Moment hierarchy for a Kitaev–Heisenberg-type model on a three-coordinated tetragonal net, K = (−1, −1), J = 0.1

Spins 1/2 with Pauli matrices σ = (X, Y, Z) sit on an infinite three-coordinated tetragonal net. Its 3D cell has eight sites (A1 to A8), and A7(−1,0,0) is A7 shifted by (−1,0,0) cells. Each cell's twelve bonds form two symmetry classes:
class 1, K₁ = −1: x-bonds A1–A6, A2–A7, A3–A5, A4–A8; y-bonds A1–A3, A2–A4, A5–A6, A7–A8 (making squares)
class 2, K₂ = −1: z-bonds A1–A2, A3–A7(−1,0,0), A4–A6(0,−1,0), A5–A8(0,1,1) (making dimers)
H = Σ K σᵞᵢσᵞⱼ + J Σ σᵢ·σⱼ counts each bond once, with J = 0.1. Here γ is the bond's own axis. Bound the ground-state energy per site, e.

Bounds and proved ranges are rounded outwards (lower ends down, upper ends up), and a tiny safety margin can shift even round values. Gaps and percentages come from the printed numbers.

Let k₁, k₂ be the means of ⟨σᵞσᵞ⟩ over each class and c₁, c₂ those of ⟨σ·σ⟩ over each class. Then e = −k₁ − 0.5 k₂ + 0.1 c₁ + 0.05 c₂. A symmetry that permutes the bonds' axes permutes X, Y and Z with them, by a rotation that includes time reversal if the permutation is odd. One bond is diagonal in Bell states, with levels 0.7, 1.1, −0.9, −0.9. Term by term, e ≥ −(3/2) × 0.9 = −1.3500.

Any state bounds e from above. These repeat a unit along the given cell vectors, perhaps with commuting or disjoint gates on top, so that interval arithmetic can evaluate them on the infinite lattice.
optimized unit | repeated by | e ≤
eight unentangled spins | (1,0,0) (0,1,0) (0,0,1) | −0.55 + 10⁻⁶
eight spins with 12 commuting gates exp(−iθSᶻSᶻ), one a bond, in local axes | (1,0,0) (0,1,0) (0,0,1) | −0.6966
one 16-site cluster | (1,1,1) (1,0,−1) (0,1,0) | −0.7136
one 16-site cluster joined by four 4-site gates | (1,1,0) (1,0,1) (0,1,1) | −0.7238

The matrix ⟨P†Q⟩ over any list of operators is positive semidefinite in every state. A ground state averaged over symmetries keeps its energy, so entries can be equated under translations and 16 point operations, and many vanish or coincide by spin symmetries and time reversal. Optimizing over the remaining entries, or moments, is a semidefinite program, whose dual certificate is verified in interval arithmetic. The list is centred on A1, with 1 included, and reach is the sum of an operator's sites' distances from the centre, in bonds. For example, with A1, A6, A3, A2 as sites 0 to 3, the matrix's real part includes
P \ Q | X₀ | X₁ | X₂ | iZ₀Y₂ | iZ₀Y₃
X₀ | 1 | k₁ | ⟨X₀X₂⟩ | k₁ | ⟨Y₀Y₃⟩
X₁ | k₁ | 1 | ⟨X₁X₂⟩ | 0 | 0
X₂ | ⟨X₀X₂⟩ | ⟨X₁X₂⟩ | 1 | −⟨Z₀Z₂⟩ | 0
iZ₀Y₂ | k₁ | 0 | −⟨Z₀Z₂⟩ | 1 | ⟨Y₂Y₃⟩
iZ₀Y₃ | ⟨Y₀Y₃⟩ | 0 | 0 | ⟨Y₂Y₃⟩ | 1

rung | operators added (how many) | moments | e ≥ | relative gap to −0.7238 | uncertified k₁, k₂, c₁, c₂ | seconds
1 | X, Y, Z to reach 1 (12); H's own bond strings to reach 1 (9) | 10 | −0.8317 | 15% | 0.58, 0.58, 0.23, 0.23 | <0.1
2 | X, Y, Z to reach 3 (51); H's own bond strings to reach 5 (54) | 327 | −0.8317 | 15% | 0.58, 0.58, 0.23, 0.23 | <0.1
3 | other Pauli strings on bonds to reach 5 (108) | 653 | −0.7906 | 9.2% | 0.57, 0.57, 0.40, 0.41 | 0.1
4 | products of spins two steps apart to reach 2 (72) | 1284 | −0.7864 | 8.6% | 0.57, 0.58, 0.46, 0.49 | 0.5
5 | three-spin products to reach 2 (81) | 1358 | −0.7629 | 5.4% | 0.58, 0.48, 0.40, 0.26 | 0.6
6 | other Pauli strings on bonds to reach 7 (198); three-spin products to reach 5 (351) | 4106 | −0.7550 | 4.3% | 0.57, 0.48, 0.42, 0.27 | 8
Three-spin products live on connected triples.

Starting from rung 5's −0.7629, each group of operators is either dropped or extended by one shell, and the extensions' gains were used to choose rung 6:
operators | e ≥ if dropped | next reach (how many) | moments | e ≥ if extended
X, Y, Z | −0.7685 | 4 (90) | 1859 | −0.7629
H's own bond strings | −0.7631 | 7 (99) | 2035 | −0.7618
other Pauli strings on bonds | −0.7686 | 7 (198) | 2256 | −0.7610
products of spins two steps apart | −0.7641 | 4 (180) | 2569 | −0.7616
three-spin products | −0.7864 | 3 (243) | 1652 | −0.7565
Dropping three-spin products costs most, 0.0235 or 60% of that rung's gap. Of the extensions that were run, that of three-spin products gains most, 0.0064 or 16% of that rung's gap.

Rung 6 raises the −1.3500 found by hand to −0.7550, with a separate certificate that isn't printed. So −0.7550 ≤ e ≤ −0.7238, which is 0.1738 to 0.2050 below the unentangled state's −0.55. Diagonalizing 16 sites with periods (1,1,0) (1,0,1) (0,1,1) gives an uncertified −0.7409. Minimizing and maximizing a mean under rung 5 and e ≤ −0.7238 bounds it too.
symmetry-averaged mean | rung 6, uncertified | best trial state | proved range
k₁ | 0.571 | 0.633 | 0.332 to 0.688
k₂ | 0.478 | 0.290 | 0.155 to 0.822
c₁ | 0.416 | 0.464 | not run
c₂ | 0.271 | 0.161 | −0.443 to 0.897

At other values of J, rung 5 and a state with commuting gates, its repeating unit and angles chosen afresh for each row, give these bounds, beside the rung's uncertified means:
J | e ≥ | e ≤ | relative gap | k₁ | k₂ | c₁ | c₂
−0.5 | −1.4201 | −1.3535 | 4.9% | 0.53 | 0.44 | 0.90 | 0.88
−0.3 | −1.1605 | −1.0975 | 5.7% | 0.56 | 0.45 | 0.84 | 0.81
−0.1 | −0.9264 | −0.8397 | 10% | 0.58 | 0.48 | 0.73 | 0.68
0.3 | −0.7050 | −0.6889 | 2.3% | 0.51 | 0.42 | 0.08 | −0.09
0.5 | −0.7501 | −0.7499 | 0.027% | 0.33 | 0.34 | −0.34 | −0.31
0.9 | −1.3561 | −1.1850 | 14% | −0.47 | −0.40 | −1.56 | −1.38